Uncertainty principles compared for a quartic potential with a 1/r⁴ core in three dimensions

(a) A particle in three dimensions has H = −∇² + V with V = r⁴/2 + 1/(4r⁴) (ħ²/2m = 1). E₀ is its lowest energy with angular momentum ℓ = 1. Find which inequalities for the kinetic energy T bound E₀, and how well.
(b) As in (a), with V = r⁴/2 + 1/(2r⁴).
(c) As in (a), with V = r⁴/2 + 2/r⁴.

Bounds are rounded outwards (lower ones down, upper ones up). Gaps and percentages come from the rounded numbers as printed.

(a) Writing ψ = rYf(r), with Y a spherical harmonic, makes f a radial function in 5 dimensions, with ∇²f = f″ + 4f′/r and weight r⁴.

The radial field r^q has divergence (q + 4)r^(q − 1), so Cauchy–Schwarz gives 4T⟨r^(2q)⟩ ≥ (q + 4)²⟨r^(q − 1)⟩². The power means ⟨r^k⟩^(1/k) grow with k.

Hardy, q = −1. T ≥ (9/4)⟨1/r²⟩, so H ≥ U = r⁴/2 + 9/(4r²) + 1/(4r⁴), and
  r⁴(U − 1907/704) = r⁸/2 − 1907r⁴/704 + 9r²/4 + 1/4 = (r² − 11/8)²(r⁴/2 + 11r²/8 + 179/1408) + 79/8192 ≥ 0
gives E₀ ≥ 1907/704 > 2.70.

Coulomb, q = 0. With s = 1/⟨1/r⟩, T ≥ 4/s², while ⟨r⁴⟩ ≥ s⁴ and ⟨1/r⁴⟩ ≥ 1/s⁴. So ⟨H⟩ ≥ F = s⁴/2 + 4/s² + 1/(4s⁴), and
  s⁴(F − 31/8) = s⁸/2 − 31s⁴/8 + 4s² + 1/4 = (s² − 13/8)²(s⁴/2 + 13s²/8 + 109/1408) + (3/352)(s² − 37/16)² ≥ 0
gives E₀ ≥ 31/8 > 3.87.

Heisenberg, q = 1. With s = √⟨r²⟩, T ≥ 25/(4s²), while ⟨r⁴⟩ ≥ s⁴ and ⟨1/r⁴⟩ ≥ 1/s⁴. So ⟨H⟩ ≥ F = s⁴/2 + 25/(4s²) + 1/(4s⁴), and
  s⁴(F − 41/8) = s⁸/2 − 41s⁴/8 + 25s²/4 + 1/4 = s²(s² − 15/8)²(s²/2 + 15/8) + (19/128)(s² − 175/152)² + 8287/155648 ≥ 0
gives E₀ ≥ 41/8 > 5.12.

Upper bound. The mean energy of any trial state is at least E₀. Take f = φ = r^(3/4) e^(−7r²/8), so that f′/φ = 3/(4r) − 7r/4. Averaging over the normalized φ², ⟨rⁿ⁺²⟩/⟨rⁿ⟩ = (2n + 13)/7, so ⟨1/r⁴⟩ = 49/45, ⟨1/r²⟩ = 7/9, ⟨r²⟩ = 13/7 and ⟨r⁴⟩ = 221/49. Then
  kinetic = ⟨49r²/16 − 21/8 + 9/(16r²)⟩ = 91/16 − 21/8 + 7/16 = 7/2
  potential = ⟨r⁴/2 + 1/(4r⁴)⟩ = 221/98 + 49/180 = 22291/8820
and E₀ ≤ 7/2 + 22291/8820 = 53161/8820 < 6.03.

So 5.12 ≤ E₀ ≤ 6.03, a gap of 17% of the height above the bottom of the well (5.30). Numerically (uncertified) E₀ ≈ 6.004. On the same scale the lower bounds 2.70, 3.87 and 5.12 miss it by 62%, 40% and 17%, and the upper by 0.49%.

(b) Hardy, q = −1. T ≥ (9/4)⟨1/r²⟩, so H ≥ U = r⁴/2 + 9/(4r²) + 1/(2r⁴), and
  r⁴(U − 14/5) = r⁸/2 − 14r⁴/5 + 9r²/4 + 1/2 = (r² − 7/5)²(r⁴/2 + 7r²/5 + 999/9200) + (289/9200)(r² − 257/85)² ≥ 0
gives E₀ ≥ 14/5 = 2.8.

Coulomb, q = 0. With s = 1/⟨1/r⟩, T ≥ 4/s², while ⟨r⁴⟩ ≥ s⁴ and ⟨1/r⁴⟩ ≥ 1/s⁴. So ⟨H⟩ ≥ F = s⁴/2 + 4/s² + 1/(2s⁴), and
  s⁴(F − 119/30) = s⁸/2 − 119s⁴/30 + 4s² + 1/2 = (s² − 5/3)²(s⁴/2 + 5s²/3 + 13/90) + (1/18)(s² − 4/3)² ≥ 0
gives E₀ ≥ 119/30 > 3.966.

Heisenberg, q = 1. With s = √⟨r²⟩, T ≥ 25/(4s²), while ⟨r⁴⟩ ≥ s⁴ and ⟨1/r⁴⟩ ≥ 1/s⁴. So ⟨H⟩ ≥ F = s⁴/2 + 25/(4s²) + 1/(2s⁴), and
  s⁴(F − 26/5) = s⁸/2 − 26s⁴/5 + 25s²/4 + 1/2 = (s² − 15/8)²(s⁴/2 + 15s²/8 + 37/640) + (1/64)(s² − 4)² + 383/8192 ≥ 0
gives E₀ ≥ 26/5 = 5.2.

Upper bound. Take f = φ = r^(7/6) e^(−r²), so that f′/φ = 7/(6r) − 2r. Averaging over the normalized φ², ⟨rⁿ⁺²⟩/⟨rⁿ⟩ = (3n + 22)/12, so ⟨1/r⁴⟩ = 9/10, ⟨1/r²⟩ = 3/4, ⟨r²⟩ = 11/6 and ⟨r⁴⟩ = 77/18. Then
  kinetic = ⟨4r² − 14/3 + 49/(36r²)⟩ = 22/3 − 14/3 + 49/48 = 59/16
  potential = ⟨r⁴/2 + 1/(2r⁴)⟩ = 77/36 + 9/20 = 233/90
and E₀ ≤ 59/16 + 233/90 = 4519/720 < 6.277.

So 5.200 ≤ E₀ ≤ 6.277, a gap of 20% of the height above the bottom of the well (5.26). Numerically (uncertified) E₀ ≈ 6.2560. On the same scale the lower bounds 2.800, 3.966 and 5.200 miss it by 66%, 44% and 20%, and the upper by 0.40%.

(c) Hardy, q = −1. T ≥ (9/4)⟨1/r²⟩, so H ≥ U = r⁴/2 + 9/(4r²) + 2/r⁴, and
  r⁴(U − 69/20) = r⁸/2 − 69r⁴/20 + 9r²/4 + 2 = (r² − 5/3)²(r⁴/2 + 5r²/3 + 43/60) + r²/108 + 1/108 ≥ 0
gives E₀ ≥ 69/20 = 3.45.

Coulomb, q = 0. With s = 1/⟨1/r⟩, T ≥ 4/s², while ⟨r⁴⟩ ≥ s⁴ and ⟨1/r⁴⟩ ≥ 1/s⁴. So ⟨H⟩ ≥ F = s⁴/2 + 4/s² + 2/s⁴, and
  s⁴(F − 89/20) = s⁸/2 − 89s⁴/20 + 4s² + 2 = (s² − 11/6)²(s⁴/2 + 11s²/6 + 71/120) + s²/135 + 49/4320 ≥ 0
gives E₀ ≥ 89/20 = 4.45.

Heisenberg, q = 1. With s = √⟨r²⟩, T ≥ 25/(4s²), while ⟨r⁴⟩ ≥ s⁴ and ⟨1/r⁴⟩ ≥ 1/s⁴. So ⟨H⟩ ≥ F = s⁴/2 + 25/(4s²) + 2/s⁴, and
  s⁴(F − 28/5) = s⁸/2 − 28s⁴/5 + 25s²/4 + 2 = (s² − 2)²(s⁴/2 + 2s² + 11/32) + (9/160)(s² − 10/3)² ≥ 0
gives E₀ ≥ 28/5 = 5.6.

Upper bound. Take f = φ = r^(11/6) e^(−r²), so that f′/φ = 11/(6r) − 2r. Averaging over the normalized φ², ⟨rⁿ⁺²⟩/⟨rⁿ⟩ = (3n + 26)/12, so ⟨1/r⁴⟩ = 18/35, ⟨1/r²⟩ = 3/5, ⟨r²⟩ = 13/6 and ⟨r⁴⟩ = 52/9. Then
  kinetic = ⟨4r² − 22/3 + 121/(36r²)⟩ = 26/3 − 22/3 + 121/60 = 67/20
  potential = ⟨r⁴/2 + 2/r⁴⟩ = 26/9 + 36/35 = 1234/315
and E₀ ≤ 67/20 + 1234/315 = 9157/1260 < 7.268.

So 5.600 ≤ E₀ ≤ 7.268, a gap of 32% of the height above the bottom of the well (5.25). Numerically (uncertified) E₀ ≈ 7.2509. On the same scale the lower bounds 3.450, 4.450 and 5.600 miss it by 72%, 53% and 31%, and the upper by 0.33%.